Inner projections for two electrons on a 3-sphere

Two electrons on the surface of a 3-sphere in ℝ⁴ have H = −½(∇₁² + ∇₂²) + V, with V = 1/r along the chord r, for unit radius. For a radius of 1 bohr the energy is E hartree. E is the third level of symmetry ¹S, whose states are functions of r alone.

Bounds are rounded outwards (lower ones down, upper ones up). Gaps come from the printed numbers.

Write the state as f(r) times the free state with orbital momenta 0 and 0. On f, H = K + V, and means ⟨…⟩ have the weight r²(4 − r²)^(1/2) on [0, 2]. Here Krᵏ = ¼k(k + 4) rᵏ − k(k + 1) rᵏ⁻², so Kr = −2/r + (5/4)r, Kr² = −6 + 3r², Kr³ = −12r + (21/4)r³ and Kr⁴ = −20r² + 8r⁴. Its levels are 0, 3, 8, 15, 24, … ⟨Krᵏ⟩ = 0 and ⟨r⟩ = μ = (64/15)/π ≈ 1.358122 give ⟨r⁻¹⟩ = (5/8)μ, ⟨r²⟩ = 2, ⟨r³⟩ = (16/7)μ, ⟨r⁴⟩ = 5, ⟨r⁵⟩ = (128/21)μ, ⟨r⁶⟩ = 14, ⟨r⁷⟩ = (4096/231)μ, ⟨r⁸⟩ = 42 and ⟨r⁹⟩ = (163840/3003)μ.

Schwarz's inequality gives V ≥ |g⟩⟨g|/⟨g²/V⟩ for any g. Choosing g = (K − ε)f makes this weaker repulsion solvable: it lifts as many of K's levels above ε as the quadratic form G = ⟨fg⟩ + ⟨g²/V⟩ has negative directions. Try f = 1 − (4/3)r² + (1/3)r⁴, with Kf = 8 − (32/3)r² + (8/3)r⁴ and 1/V = r:
⟨f²⟩ = ⟨1 − (8/3)r² + (22/9)r⁴ − (8/9)r⁶ + (1/9)r⁸⟩ = 1 − 16/3 + 110/9 − 112/9 + 14/3 = 1/9
⟨rf²⟩ = ⟨r − (8/3)r³ + (22/9)r⁵ − (8/9)r⁷ + (1/9)r⁹⟩ = μ − (128/21)μ + (2816/189)μ − (32768/2079)μ + (163840/27027)μ = (15/143)μ.
So G ≈ 0.14246(ε − 8)² − 0.11111(ε − 8), negative from 8.000 to 8.780. Hence E ≥ 8.779.

At ε = 9.173, one of three levels must be lifted:
f = 1 + 0.3668r − 1.064r² − 0.8979r³ + 0.6855r⁴
g = −0.7336/r − 2.789 + 7.8686436r − 7.141928r² + 3.5224617r³ − 0.8040915r⁴
⟨fg⟩ ≈ −0.195743
⟨g²/V⟩ ≈ 0.195717.
G ≈ −0.000026 < 0, so E ≥ 9.173. Bazley's projection on 3, 4, 8, 16 and 32 of K's eigenfunctions gives 8.914, 9.052, 9.148, 9.1692 and 9.1743.

Building f from the first n of 1, r, r², …, with Rayleigh–Ritz in the same, encloses E. Gaps are relative to V's shift of this level, about 1.18.
n | lower | upper | gap | time
6 | 9.1761266 | 9.1761330 | 0.00054% | 20 ms
8 | 9.17613273139 | 9.17613273224 | 7.2×10⁻⁸% | 40 ms
So 9.17613273139 ≤ E ≤ 9.17613273224.